Temple's inequality for the quantum dimer model on a graph of six sites and ten bonds

The bonds ⟨ij⟩ are 1–2, 1–3, 1–4, 2–4, 2–5, 3–4, 3–5, 3–6, 4–6, 5–6. The states are the coverings of all sites by disjoint bonds. Each way of re-pairing two dimers has amplitude −t, and adds v to the energy of the covering that allows it. Enclose the lowest eigenvalue E₀ for
  (a) t = 1; v = 2
  (b) t = 1; v = 3
  (c) t = 1; v = −2
  (d) t = 2; v = −1

Bounds on energies and overlaps are rounded outwards (lower ones down, upper ones up). Percentages come from the rounded numbers as printed.

(a) No off-diagonal element is positive, so by Perron–Frobenius some ground state is nonnegative and has every symmetry. Up to the site permutation (1 6)(2 5)(3 4), the amplitudes (with their weights) are ψ₁ on [1–2 3–4 5–6] (1), ψ₂ on [1–2 3–5 4–6] (2), ψ₃ on [1–3 2–5 4–6] (1), ψ₄ on [1–4 2–5 3–6] (1). The weight w counts the configurations that share an amplitude. H is symmetric for the squared norm Σ wψ², and ⟨H⟩ = Σ wψ(Hψ)/Σ wψ². On the amplitudes, H acts as
  (Hψ)₁ = 4ψ₁ − 2ψ₂
  (Hψ)₂ = −ψ₁ + 4ψ₂ − ψ₃
  (Hψ)₃ = −2ψ₂ + 6ψ₃ − ψ₄
  (Hψ)₄ = −ψ₃ + 2ψ₄

Delete row and column 4. What is left maps (1, 1, 1) to (2, 2, 4), so none of its levels is below the smallest entry-by-entry ratio of the second vector to the first (Barta). By interlacing, the second level of these equations is at least β = 2. Then ⟨(H − E₀)(H − β)⟩ ≥ 0 gives E₀ ≥ ⟨H⟩ − σ²/(β − ⟨H⟩), for a state of variance σ² with ⟨H⟩ < β (Temple), while E₀ ≤ ⟨H⟩.

ψ = (1, 1, 1, 3) has Hψ = (2, 2, 1, 5), and
  ⟨ψ|ψ⟩ = 1 + 2 + 1 + 9 = 13
  ⟨ψ|Hψ⟩ = 2 + 4 + 1 + 15 = 22
  ⟨Hψ|Hψ⟩ = 4 + 8 + 1 + 25 = 38
So ⟨H⟩ = 22/13 ≤ 1.6924 and σ² = 38/13 − (22/13)² ≈ 0.0592. In terms of the three sums, Temple's bound is (β⟨ψ|Hψ⟩ − ⟨Hψ|Hψ⟩)/(β⟨ψ|ψ⟩ − ⟨ψ|Hψ⟩), so E₀ ≥ [2·22 − 38]/[2·13 − 22] = 3/2 = 1.5.

ψ = (2, 2, 3, 9) has Hψ = (4, 3, 5, 15), and
  ⟨ψ|ψ⟩ = 4 + 8 + 9 + 81 = 102
  ⟨ψ|Hψ⟩ = 8 + 12 + 15 + 135 = 170
  ⟨Hψ|Hψ⟩ = 16 + 18 + 25 + 225 = 284
So ⟨H⟩ = 170/102 = 5/3 ≤ 1.6667 and σ² = 284/102 − (170/102)² ≈ 0.0065. Then E₀ ≥ [2·170 − 284]/[2·102 − 170] = 28/17 ≥ 1.6470. This state's squared overlap with the ground state is at least (β − ⟨H⟩)/(β − E₀) (Eckart), and so by the lower bound at least 0.944.

Hence 1.6470 ≤ E₀ ≤ 1.6667, a gap of 5.9% of the trial energy's depth below the best unsymmetrized configuration (at 2). Numerically (uncertified) E₀ ≈ 1.6647, so the lower bound has 90% of the slack.

(b) Now
  (Hψ)₁ = 6ψ₁ − 2ψ₂
  (Hψ)₂ = −ψ₁ + 6ψ₂ − ψ₃
  (Hψ)₃ = −2ψ₂ + 9ψ₃ − ψ₄
  (Hψ)₄ = −ψ₃ + 3ψ₄

Delete row and column 4. What is left maps (5, 4, 2) to (22, 17, 10), so β = 17/4.

ψ = (0, 0, 1, 4) has Hψ = (0, −1, 5, 11), and
  ⟨ψ|ψ⟩ = 1 + 16 = 17
  ⟨ψ|Hψ⟩ = 5 + 44 = 49
  ⟨Hψ|Hψ⟩ = 2 + 25 + 121 = 148
So ⟨H⟩ = 49/17 ≤ 2.8824 and σ² = 148/17 − (49/17)² ≈ 0.3979. Then E₀ ≥ [(17/4)·49 − 148]/[(17/4)·17 − 49] = 241/93 ≥ 2.5913.

ψ = (1, 1, 3, 16) has Hψ = (4, 2, 9, 45), and
  ⟨ψ|ψ⟩ = 1 + 2 + 9 + 256 = 268
  ⟨ψ|Hψ⟩ = 4 + 4 + 27 + 720 = 755
  ⟨Hψ|Hψ⟩ = 16 + 8 + 81 + 2025 = 2130
So ⟨H⟩ = 755/268 ≤ 2.8172 and σ² = 2130/268 − (755/268)² ≈ 0.0113. Then E₀ ≥ [(17/4)·755 − 2130]/[(17/4)·268 − 755] = 4315/1536 ≥ 2.8092. This state's squared overlap with the ground state is at least 0.994.

Hence 2.8092 ≤ E₀ ≤ 2.8172, a gap of 4.4% of the trial energy's depth below the best unsymmetrized configuration (at 3). Numerically E₀ ≈ 2.81492, so the lower bound has 72% of the slack.

(c) Now
  (Hψ)₁ = −4ψ₁ − 2ψ₂
  (Hψ)₂ = −ψ₁ − 4ψ₂ − ψ₃
  (Hψ)₃ = −2ψ₂ − 6ψ₃ − ψ₄
  (Hψ)₄ = −ψ₃ − 2ψ₄

Delete row and column 3. What is left maps (3, 2, 1) to (−16, −11, −2), so β = −11/2.

ψ = (1, 2, 4, 1) has Hψ = (−8, −13, −29, −6), and
  ⟨ψ|ψ⟩ = 1 + 8 + 16 + 1 = 26
  ⟨ψ|Hψ⟩ = −8 − 52 − 116 − 6 = −182
  ⟨Hψ|Hψ⟩ = 64 + 338 + 841 + 36 = 1279
So ⟨H⟩ = −182/26 = −7 and σ² = 1279/26 − (182/26)² ≈ 0.1923. Then E₀ ≥ [−(11/2)·(−182) − 1279]/[−(11/2)·26 + 182] = −278/39 ≥ −7.1283.

ψ = (4, 6, 14, 3) has Hψ = (−28, −42, −99, −20), and
  ⟨ψ|ψ⟩ = 16 + 72 + 196 + 9 = 293
  ⟨ψ|Hψ⟩ = −112 − 504 − 1386 − 60 = −2062
  ⟨Hψ|Hψ⟩ = 784 + 3528 + 9801 + 400 = 14513
So ⟨H⟩ = −2062/293 ≤ −7.0375 and σ² = 14513/293 − (2062/293)² ≈ 0.0054. Then E₀ ≥ [−(11/2)·(−2062) − 14513]/[−(11/2)·293 + 2062] = −6344/901 ≥ −7.0411. This state's squared overlap with the ground state is at least 0.997.

Hence −7.0411 ≤ E₀ ≤ −7.0375, a gap of 0.35% of the trial energy's depth below the best unsymmetrized configuration (at −6). Numerically E₀ ≈ −7.03864, so the lower bound has 68% of the slack.

(d) Now
  (Hψ)₁ = −2ψ₁ − 4ψ₂
  (Hψ)₂ = −2ψ₁ − 2ψ₂ − 2ψ₃
  (Hψ)₃ = −4ψ₂ − 3ψ₃ − 2ψ₄
  (Hψ)₄ = −2ψ₃ − ψ₄

Delete row and column 2. What is left maps (1, 3, 2) to (−2, −13, −8), so β = −13/3.

ψ = (2, 2, 3, 1) has Hψ = (−12, −14, −19, −7), and
  ⟨ψ|ψ⟩ = 4 + 8 + 9 + 1 = 22
  ⟨ψ|Hψ⟩ = −24 − 56 − 57 − 7 = −144
  ⟨Hψ|Hψ⟩ = 144 + 392 + 361 + 49 = 946
So ⟨H⟩ = −144/22 = −72/11 ≤ −6.5454 and σ² = 946/22 − (144/22)² ≈ 0.1570. Then E₀ ≥ [−(13/3)·(−144) − 946]/[−(13/3)·22 + 144] = −483/73 ≥ −6.6165.

ψ = (9, 10, 14, 5) has Hψ = (−58, −66, −92, −33), and
  ⟨ψ|ψ⟩ = 81 + 200 + 196 + 25 = 502
  ⟨ψ|Hψ⟩ = −522 − 1320 − 1288 − 165 = −3295
  ⟨Hψ|Hψ⟩ = 3364 + 8712 + 8464 + 1089 = 21629
So ⟨H⟩ = −3295/502 ≤ −6.5637 and σ² = 21629/502 − (3295/502)² ≈ 0.0029. Then E₀ ≥ [−(13/3)·(−3295) − 21629]/[−(13/3)·502 + 3295] ≥ −6.5651. This state's squared overlap with the ground state is at least 0.999.

Hence −6.5651 ≤ E₀ ≤ −6.5637, a gap of 0.039% of the trial energy's depth below the best unsymmetrized configuration (at −3). Numerically E₀ ≈ −6.56428, so the lower bound has 59% of the slack.